Bounding an observable with 2-RDM conditions: 6 electrons in 5 orbitals of thioformamide with its H4–N–C–S dihedral at 30°

Thioformamide (CH₃NS, SMILES NC=S), turned about its N–C bond so that the dihedral H4–N–C–S is 30° (from 0°). Bond lengths in Å: N–C 1.34; C–S 1.63. We keep 6 electrons in 5 localized RHF/def2-SVP orbitals, and freeze the other 26. Filled in the mean field: 1 = σ(N–C), 2 = π(C–S), 3 = p(S). Empty: 4 = π*(N–C–S), 5 = σ*(N–C).

H = Σ h_pq E_pq + ½ Σ (pq|rs)(E_pq E_rs − δ_qr E_ps), where E_pq = a_p†a_q + b_p†b_q, and a and b annihilate up and down electrons. Our bounds are for this finite model, defined by these rounded integrals, with h_pq = h_qp, (pq|rs) = (qp|rs) = (rs|pq) and all others zero. Repulsion integrals under 2 were replaced by their mean field. All energies are in millihartree.
h11 = −2900, h22 = −2128, h33 = −2021, h44 = −1980, h55 = −1656, h12 = −5, h13 = −45, h15 = 86, h23 = 1, h24 = 76, h25 = 5, h34 = −4, h35 = 35, h45 = 4
(11|11) = 815, (11|22) = 300, (11|33) = 243, (11|44) = 455, (11|55) = 714, (22|22) = 413, (22|33) = 379, (22|44) = 372, (22|55) = 316, (33|33) = 462, (33|44) = 310, (33|55) = 257, (44|44) = 463, (44|55) = 472, (55|55) = 691
(12|12) = 6, (13|13) = 3, (14|14) = 19, (15|15) = 163, (23|23) = 20, (24|24) = 94, (25|25) = 8, (34|34) = 7, (35|35) = 9, (45|45) = 33
(11|13) = −18, (11|15) = 50, (11|24) = −109, (11|25) = −2, (11|34) = 2, (11|35) = −43, (22|13) = 7, (22|15) = −45, (22|24) = 23, (22|35) = 6, (33|13) = 7, (33|15) = −26, (33|24) = 60, (33|35) = 24, (44|13) = 3, (44|15) = −57, (44|24) = −74, (44|35) = −15, (55|13) = −12, (55|15) = 20, (55|24) = −113, (55|25) = −2, (55|34) = 2, (55|35) = −40
(12|14) = −9, (12|25) = −6, (12|45) = 12, (13|15) = −15, (14|25) = 9, (14|45) = −16, (15|24) = 27, (15|35) = −6, (23|34) = 11, (23|45) = 4, (24|35) = 21, (25|34) = 2, (25|45) = −14

We want two-sided bounds on A = E42, the one-electron density matrix element between π(C–S) and π*(N–C–S), in the lowest singlet. Which conditions matter for it? The variational 2-RDM (two-electron reduced density matrix) lower bound, or bootstrap, is a semidefinite program. Its unknowns are the one- and two-body moments (expectation values), and it minimizes ⟨H⟩ under conditions that the true state meets. The moments that it finds, the minimizer, need not be those of any state. They can be taken real, and averaged over spin rotations. We start with the sum rules ⟨N⟩ = 6, ⟨E_pq N⟩ = 6⟨E_pq⟩ and ⟨S²⟩ = 0, and with ⟨O†O⟩ ≥ 0 for every O that removes two electrons (the P condition), adds two (Q) or moves one (G). To bound A, we minimize ⟨A⟩ or ⟨−A⟩ instead, with the ceiling ⟨H⟩ ≤ −8804.39, which is just above the energy of CI in the configurations 22200, 20220, 02202, 21210, 21111, 11211, 00222, 02220, 20121, 12102, 22020 and 22002. We build several such CI states with the help of the exact eigenvector, and pick one with a small error. At each step we try further conditions, going on to larger ones, up to a limit, if none gains much. We shortlist them by their results, and from that list keep the cheapest that narrows the range at least half as much as the best. Tables also give the gain in the energy bound.

For orbital 1, say, α1 = a1†a1, β1 = b1†b1, α1′ = 1 − α1, n1 = E11, m1 = 2 − n1, S1 is its spin, and z1, s1 and d1 project on zero, single and double occupation. A configuration lists the number of electrons in each orbital. We compare with a trial state, here the lowest singlet eigenvector, at −8804.456. Its main configurations, with their weights rounded down, are 22200 97.2%, 20220 1.9%, 02202 0.41%, 21210 0.22%, 21111 0.07%, 11211 0.06%. Numbers are computed in floating point unless they are called proved. Proved bounds are rounded outwards. Unproved energies and gains can be off by 1 in their last digit, as we round them so that they add up. Working uses the printed numbers, an expectation value given without working uses the unrounded moments, and a 0 may be a small number rounded.

The trial state has ⟨A⟩ = −0.0568. Adding λA to H, made Hermitian, would change its energy by λ⟨A⟩ − ½χλ² to second order, with χ = 1.96 per hartree. So actual states with a small extra energy g can shift ⟨A⟩ by about √(2χg). P, Q and G bound the energy by −8805.350, which is g = 0.960 below the ceiling, and that suggests a range of ±0.0613. Diagonalizing H + λA for all λ shows that actual singlet states within that g shift it by −0.0604 and +0.0624 at most.

Step 1. The range is −0.1181 to 0.0046, a width of 0.1227. We always look at the end that is further from the trial state's value. Here that is the upper end, the minimizer of ⟨−A⟩. We show a few of the moments, rounded, in units of 10⁻⁴. We mostly pick ones that differ a lot from the trial state's, or that A or a test below depends on.
moment | meaning | trial state | minimizer
m2 | holes in π(C–S) | 426 | 364
z1 | σ(N–C) empty | 43 | 48
S2·S4 | spin correlation of π(C–S) and π*(N–C–S) | −25 | −7
E42 | an electron from π(C–S) to π*(N–C–S) | −568 | 46
E42m2 | an electron from π(C–S) to π*(N–C–S), times holes in π(C–S) | 97 | −3
E21E54 | electrons from σ(N–C) to π(C–S) and from π*(N–C–S) to σ*(N–C) | −95 | −144
E41E52 | electrons from σ(N–C) to π*(N–C–S) and from π(C–S) to σ*(N–C) | −63 | −281
Against the trial state, the minimizer changes the terms of H that move no electrons by −1.55. Among the others, it saves most on moving two electrons from σ(N–C) and π(C–S) to π*(N–C–S) and σ*(N–C) (−0.67), then a pair from σ(N–C) to σ*(N–C) (−0.53), then a pair from σ(N–C) to π*(N–C–S) (−0.32).
With K = n4 + n5 electrons excited, ⟨K(K − 1)⟩/⟨K⟩ would be 1 for double excitations alone. It is 0.98 in the trial state and 1.20 in the minimizer, whose excitations come in larger bunches.

In the first two steps we search separately for broken equations ⟨[H, E_pq]⟩ = 0, and may reserve a numbered test for one of them, even if other kinds of test promise more. To find the other numbered tests, we scan thousands of simple inequalities at the minimizer, and pick a few that it breaks, favouring short ones with a large estimated gain.

(1) An eigenstate's energy doesn't change to first order when π*(N–C–S) is rotated into π(C–S), so ⟨[H, E24]⟩ = 0. We write out the commutator's largest terms, with the moments as plain numbers, and add the others last.
⟨[H, E24]⟩ = ⟨97 E42² − 48.5 m2n4 + 73 n4 − 148 d4 + 212 n5 − 467 E42 − 209 m1 + …⟩ = 97(−0.2603) − 48.5(0.0719) + 73(0.0372) − 148(0.0181) + 212(0.0107) − 467(0.0046) − 209(0.0099) + 1.38 ≈ −29.27, which is impossible.

Erdahl's T2 condition is ⟨O†O + OO†⟩ ≥ 0 for any sum O of products of a creator followed by two annihilators. The three-body terms cancel.
(2) This tests the amplitude for moving two electrons from σ(N–C) and π*(N–C–S) to π(C–S) and σ*(N–C) with the T2 operators u = b1†a1a5, v = b1†a2a4 and w = b2†a1a4, writing (u,v) for ⟨u†v + vu†⟩.
(u,u) = ⟨α1β1′α5 + α1′β1α5′⟩ = ⟨½ m1 − z1 + ⅔ S1·S5⟩ = ½(99) − 48 + ⅔(−2) ≈ 0.2
(v,v) = ⟨β1′α2α4 + β1α2′α4′⟩ = ⟨½ m2 − ¼ m1m2 + ¼ m1n4 − ¼ m2n4 + ⅓ S1·S2 + ⅓ S1·S4 + ⅓ S2·S4⟩ = ½(364) − ¼(44) + ¼(54) − ¼(719) + ⅓(−4) + ⅓(3) + ⅓(−7) ≈ 2.1
(w,w) = ⟨α1β2′α4 + α1′β2α4′⟩ = ⟨½ m1 − ¼ m1m2 − ¼ m1n4 + ¼ m2n4 + ⅓ S1·S2 + ⅓ S1·S4 + ⅓ S2·S4⟩ = ½(99) − ¼(44) − ¼(54) + ¼(719) + ⅓(−4) + ⅓(3) + ⅓(−7) ≈ 202
(u,v) = ⟨a1†a5†a4a2⟩ = ⟨⅙ E12E54 − ⅙ E52E14⟩ = ⅙(−4) − ⅙(−4) = 0
(u,w) = ⟨−a5†b2†b1a4⟩ = ⟨−⅓ E21E54 − ⅙ E51E24⟩ = −⅓(−144) − ⅙(87) = 33.5
(v,w) = ⟨−a2†b2†b1a1⟩ = ⟨−½ E21²⟩ = −½(40) = −20
For O = 6u − 2v − w, (O,O) = 36(0.2) + 4(2.1) + 202 − 24(0) − 12(33.5) + 4(−20) ≈ −264, which is impossible. The trial state gives 59.

(3) The spin of σ(N–C) can't pair fully with π(C–S) and σ*(N–C) at once. They have spin j ≤ 1, and its product with a spin ½ is at least −(j + 1)/2. So S1·(S2 + S5) ≥ −s1.
⟨s1 + S1·S2 + S1·S5⟩ = 3 + (−4) + (−2) = −3, which is impossible. The trial state gives 0.6.

T2′ extends T2 by letting each of its two squares add its own single annihilators, on any of the same orbitals, to O. Three sets in braces give the orbitals for each of O's three factors. We can ask that a few orbitals have a positive reduced density matrix, with only the electron numbers and spins that the other orbitals can complete. Its higher moments are new unknowns, shared with any other condition on those orbitals. A triangle inequality says that the probabilities of an occupation pattern on three spin orbitals and of its opposite have a nonnegative sum. The Brillouin conditions are ⟨[H, E_pq]⟩ = 0, which holds in any eigenstate.
A condition's cost is its number of Lagrange multipliers: one for an equation or inequality, and r(r + 1)/2 for each spin block with r rows, which makes 1000 for P, Q and G.
To search for good orbitals for a type of condition, we estimate the gains of many choices for the end that we look at, solve with up to three of the most promising, and list the best for that end. Other candidates may just take the orbitals of a numbered test. In all we solve with 17 conditions, and list 10. From a long list like this one we also drop some at random, but never the best of all for that end.
condition | cost | energy gain | least ⟨A⟩ | greatest ⟨A⟩ | width
(2) alone | 1 | 0.440 | −0.1023 | −0.0118 | 0.0905
(3) alone | 1 | 0.031 | −0.1174 | 0.0033 | 0.1207
(1) alone | 1 | 0.000 | −0.0760 | −0.0387 | 0.0373
(2) with any coefficients | 6 | 0.478 | −0.1003 | −0.0131 | 0.0872
Brillouin conditions | 10 | 0.000 | −0.0743 | −0.0410 | 0.0333
density matrix of {1,4,5} | 91 | 0.493 | −0.0992 | −0.0125 | 0.0867
density matrix of {1,2,5} | 91 | 0.436 | −0.1012 | −0.0118 | 0.0894
T2′ on {1,2}†{1}{4,5} | 146 | 0.337 | −0.1073 | −0.0082 | 0.0991
density matrices of {1,2,5} and {1,4,5} | 182 | 0.496 | −0.0988 | −0.0139 | 0.0849
all triangle inequalities | 240 | 0.032 | −0.1172 | 0.0034 | 0.1206
The Brillouin conditions close 0% of the energy gap, but 73% of the range. We keep (1) alone.

Step 2. We look at the lower end, the minimizer of ⟨A⟩. The unit is now 10⁻⁵.
moment | meaning | trial state | minimizer
n4 | electrons in π*(N–C–S) | 4286 | 6580
m1n5 | holes in σ(N–C) times electrons in σ*(N–C) | 1787 | 1971
E42 | an electron from π(C–S) to π*(N–C–S) | −5680 | −7603
E51 | an electron from σ(N–C) to σ*(N–C) | 41 | 1108
E42² | a pair from π(C–S) to π*(N–C–S) | −27537 | −33872

(4) An eigenstate's energy doesn't change to first order when σ*(N–C) is rotated into σ(N–C), so ⟨[H, E15]⟩ = 0.
⟨[H, E15]⟩ = ⟨−1521 E51 − 87 E42 + 98 n4 − 84 m2 + 30 E51² − 36 E53 + 50 m1 + …⟩ = −1521(0.01108) − 87(−0.07603) + 98(0.0658) − 84(0.06525) + 30(−0.13472) − 36(0.0167) + 50(0.01001) + (−2.43) ≈ −15.843, which is impossible.

(5) X = n5 − m1, the electrons in σ(N–C) and σ*(N–C) less 2, takes integer values, so X² ≥ X.
⟨X⟩ = ⟨n5 − m1⟩ = 1086 − 1001 = 85
⟨X²⟩ = ⟨m1 + n5 + 2 z1 + 2 d5 − 2 m1n5⟩ = 1001 + 1086 + 2(477) + 2(475) − 2(1971) = 49
⟨½X(X − 1)⟩ = ½(49) − ½(85) = −18, which is impossible. The trial state gives 23.5.

T1 is like T2, but for products of three annihilators. Braces limit O to some orbitals. Doublet or quartet limits O to that spin. The stability condition is ⟨[O†, [H, O]]⟩ ≥ 0 for every combination O of the E_pq, which keeps N and S and so can't lower the energy.
We solve with 14 conditions, and list 8.
condition | cost | energy gain | least ⟨A⟩ | greatest ⟨A⟩ | width
(4) alone | 1 | 0.000 | −0.0753 | −0.0396 | 0.0357
Brillouin conditions | 10 | 0.000 | −0.0743 | −0.0410 | 0.0333
(5) for every choice of orbitals | 10 | 0.013 | −0.0759 | −0.0387 | 0.0372
T2 on {2,4} | 39 | 0.000 | −0.0760 | −0.0387 | 0.0373
quartet T1 | 55 | 0.000 | −0.0760 | −0.0387 | 0.0373
T2 on {1,2}†{1,2}{4,5} | 172 | 0.520 | −0.0702 | −0.0444 | 0.0258
T1 on {1,2,4,5} | 220 | 0.559 | −0.0691 | −0.0455 | 0.0236
stability condition | 325 | 0.000 | −0.0760 | −0.0387 | 0.0373
The Brillouin conditions close 0% of the energy gap, and 11% of the range. We keep T2 on {1,2}†{1,2}{4,5}.

Step 3. We look at the lower end, the minimizer of ⟨A⟩.
moment | meaning | trial state | minimizer
m2 | holes in π(C–S) | 4264 | 5770
n4 | electrons in π*(N–C–S) | 4286 | 5847
m2n4 | holes in π(C–S) times electrons in π*(N–C–S) | 8160 | 11089
E42 | an electron from π(C–S) to π*(N–C–S) | −5680 | −7018
E42² | a pair from π(C–S) to π*(N–C–S) | −27537 | −31797

(6) X = n4 − m2, the electrons in π(C–S) and π*(N–C–S) less 2, takes integer values, so X² ≥ X.
⟨X⟩ = ⟨n4 − m2⟩ = 5847 − 5770 = 77
⟨X²⟩ = ⟨m2 + n4 + 2 z2 + 2 d4 − 2 m2n4⟩ = 5770 + 5847 + 2(2621) + 2(2688) − 2(11089) = 57
⟨½X(X − 1)⟩ = ½(57) − ½(77) = −10, which is impossible. The trial state gives 13.

(7) This tests the amplitude for moving two electrons from σ(N–C) and π*(N–C–S) to π(C–S) and σ*(N–C) with the T2 operators u = a5†a2a4, v = b1†a2b2 and w = b2†a2b5.
(u,u) = ⟨α2α4α5′ + α2′α4′α5⟩ = ⟨½ n4 − ¼ m2n4 + ¼ m2n5 − ¼ n4n5 + ⅓ S2·S4 − ⅓ S2·S5 − ⅓ S4·S5⟩ = 19
(v,v) = ⟨β1′α2β2 + β1α2′β2′⟩ = ⟨½ m1 + z2 − ½ m1m2⟩ = 2937
(w,w) = ⟨α2β2′β5 + α2′β2β5′⟩ = ⟨½ m2 − z2 − ⅔ S2·S5⟩ = 261
(u,v) = ⟨a5†b2†b1a4⟩ = ⟨⅓ E21E54 + ⅙ E51E24⟩ = −352
(u,w) = ⟨a5†b5†b2a4⟩ = ⟨½ E52E54⟩ = 43
(v,w) = 0
For O = 9u + v − w, (O,O) = 81(19) + 2937 + 261 + 18(−352) − 18(43) − 2(0) = −2373, which is impossible. The trial state gives 1409.

We solve with 16 conditions, and list 8.
condition | cost | energy gain | least ⟨A⟩ | greatest ⟨A⟩ | width
(7) alone | 1 | 0.022 | −0.0697 | −0.0446 | 0.0251
(6) alone | 1 | 0.002 | −0.0701 | −0.0444 | 0.0257
Brillouin conditions | 10 | 0.002 | −0.0688 | −0.0459 | 0.0229
T1 on {1,3,5} | 37 | 0.059 | −0.0693 | −0.0453 | 0.0240
density matrix of {1,3,5} | 91 | 0.105 | −0.0684 | −0.0460 | 0.0224
T2 on {2,4}†{1,5}{1,3,5} | 157 | 0.136 | −0.0675 | −0.0465 | 0.0210
all triangle inequalities | 240 | 0.002 | −0.0702 | −0.0444 | 0.0258
quartet T2 on {1,2,4,5} | 300 | 0.134 | −0.0673 | −0.0467 | 0.0206
We keep the Brillouin conditions.

Step 4. We look at the lower end, the minimizer of ⟨A⟩. The unit is now 10⁻⁴.
moment | meaning | trial state | minimizer
n4 | electrons in π*(N–C–S) | 429 | 600
m2n4 | holes in π(C–S) times electrons in π*(N–C–S) | 816 | 1140
n4n5 | electrons in π*(N–C–S) times electrons in σ*(N–C) | 19 | 46
E42 | an electron from π(C–S) to π*(N–C–S) | −568 | −688
E42² | a pair from π(C–S) to π*(N–C–S) | −2754 | −3228

(8) An odd number of electrons in p(S) and σ*(N–C) leaves a net spin. With Y = 2 m2 + m3 − 2 n4 + n5 − 1 and T = S3 + S5, Y + 2Tz is odd, so its square is at least 1, and averaging over rotations gives 3Y² + 4T² ≥ 3.
⟨Y²⟩ = ⟨1 − m3 + 8 n4 − n5 + 8 z2 + 2 z3 + 8 d4 + 2 d5 + 4 m2m3 − 8 m2n4 + 4 m2n5 − 4 m3n4 + 2 m3n5 − 4 n4n5⟩ = 9979
⟨T²⟩ = ⟨¾ s3 + ¾ s5 + 2 S3·S5⟩ = 7
⟨3Y² + 4T² − 3⟩ = 3(9979) + 4(7) − 30000 = −35, which is impossible. The trial state gives 76.

(9) This tests the amplitude for moving two electrons from σ(N–C) and π*(N–C–S) to π(C–S) and σ*(N–C) with the T2 operators u = E45a1, v = E21a1 and w = E23a1.
(u,u) = ⟨n5 + ½ m1n4 − ½ m1n5 − ½ n4n5 − 2 S4·S5⟩ = 102 + ½(40) − ½(183) − ½(46) − 2(−4) = 15.5
(v,v) = ⟨½ m2 + z1 − ½ m1m2⟩ = ½(592) + 42 − ½(31) = 322.5
(w,w) = ⟨m2 − ½ m1m2 + ½ m1m3 − ½ m2m3 − 2 S2·S3⟩ = 592 − ½(31) + ½(12) − ½(10) − 2(−1) = 579.5
(u,v) = ⟨½ E21E54⟩ = ½(−152) = −76
(u,w) = ⟨E23E54⟩ = −56
(v,w) = ⟨−½ E31m1 + ½ E32E21⟩ = −½(6) + ½(7) = 0.5
For O = 9u + 2v + w, (O,O) = 81(15.5) + 4(322.5) + 579.5 + 36(−76) + 18(−56) + 4(0.5) = −617, which is impossible. The trial state gives 413.

We solve with 16 conditions, and list 8.
condition | cost | energy gain | least ⟨A⟩ | greatest ⟨A⟩ | width
(8) alone | 1 | 0.007 | −0.0688 | −0.0460 | 0.0228
(8) for every choice of orbitals | 60 | 0.007 | −0.0688 | −0.0460 | 0.0228
T2 on {2,4}†{1}{1,3,5} | 65 | 0.080 | −0.0675 | −0.0470 | 0.0205
T1 on {1,2,4,5} | 220 | 0.073 | −0.0673 | −0.0469 | 0.0204
quartet T2 on {1,2,4,5} | 300 | 0.134 | −0.0661 | −0.0476 | 0.0185
stability condition | 325 | 0.000 | −0.0688 | −0.0459 | 0.0229
T2 on {1,3,5} | 423 | 0.048 | −0.0682 | −0.0468 | 0.0214
T2 on {1,2,4}†{3,5}{1,2,5} | 681 | 0.181 | −0.0654 | −0.0481 | 0.0173
We keep quartet T2 on {1,2,4,5}.

Step 5. We look at the lower end, the minimizer of ⟨A⟩. The unit is now 10⁻⁵.
moment | meaning | trial state | minimizer
m2 | holes in π(C–S) | 4264 | 5608
n4 | electrons in π*(N–C–S) | 4286 | 5678
m1n5 | holes in σ(N–C) times electrons in σ*(N–C) | 1787 | 1826
E42 | an electron from π(C–S) to π*(N–C–S) | −5680 | −6610
E42² | a pair from π(C–S) to π*(N–C–S) | −27537 | −31473

(10) This tests the amplitude for moving an electron from σ(N–C) to p(S) with the T1 operators u = b1a3a5, v = a1b1a5 and w = a3b3a5.
(u,u) = ⟨β1α3α5 + β1′α3′α5′⟩ = ⟨½ n5 + ¼ m1m3 − ¼ m1n5 − ¼ m3n5 − ⅓ S1·S3 − ⅓ S1·S5 + ⅓ S3·S5⟩ = 19
(v,v) = ⟨α1β1α5 + α1′β1′α5′⟩ = ⟨½ n5 + z1 − ½ m1n5⟩ = 33
(w,w) = ⟨α3β3α5 + α3′β3′α5′⟩ = ⟨½ n5 + z3 − ½ m3n5⟩ = 437
(u,v) = ⟨a3†a1β1′ − a3†a1α5⟩ = ⟨½ E31m1 − ⅙ E31n5 + ⅙ E51E35⟩ = 27
(u,w) = ⟨b3†b1α3′ − b3†b1α5⟩ = ⟨½ m3E31 − ⅓ E31n5 − ⅙ E51E35⟩ = −29
(v,w) = ⟨a3†b3†b1a1⟩ = ⟨½ E31²⟩ = 51
For O = 6u − 5v + w, (O,O) = 36(19) + 25(33) + 437 − 60(27) + 12(−29) − 10(51) = −532, which is impossible. The trial state gives 456.

We solve with 12 conditions, and list 8.
condition | cost | energy gain | least ⟨A⟩ | greatest ⟨A⟩ | width
T2 on {1,2} | 39 | 0.000 | −0.0661 | −0.0476 | 0.0185
(10) for every choice of orbitals | 60 | 0.023 | −0.0658 | −0.0478 | 0.0180
density matrix of {1,3,5} | 91 | 0.087 | −0.0647 | −0.0490 | 0.0157
T1 on {1,3}{2,5}{1,2,3,4} | 289 | 0.070 | −0.0650 | −0.0488 | 0.0162
density matrices of {1,2,3}, {1,2,4}, {1,3,5} and {2,3,4} | 364 | 0.104 | −0.0645 | −0.0495 | 0.0150
density matrix of {1,2,3,5} | 475 | 0.164 | −0.0632 | −0.0507 | 0.0125
all of T1 | 875 | 0.189 | −0.0626 | −0.0512 | 0.0114
quartet T2 | 1275 | 0.198 | −0.0623 | −0.0515 | 0.0108
We keep the density matrix of {1,2,3,5}.

For comparison, we add whole conditions to P, Q and G in place of ours.
condition | cost | energy gap | width | width with the Brillouin conditions too
all of T1 | 875 | 0.051 | 0.0429 | 0.0115
all of T2′ | 10455 | 0.001 | 0.0325 | 0.0087

For the conditions that we kept, the Lagrange multipliers write A and −A as constants plus terms with nonnegative expectation values (sum-of-squares certificates, too long to print). Rounding them and the trial state, checking in exact arithmetic and rounding the result outwards proves −0.0632 ≤ ⟨A⟩ ≤ −0.0506.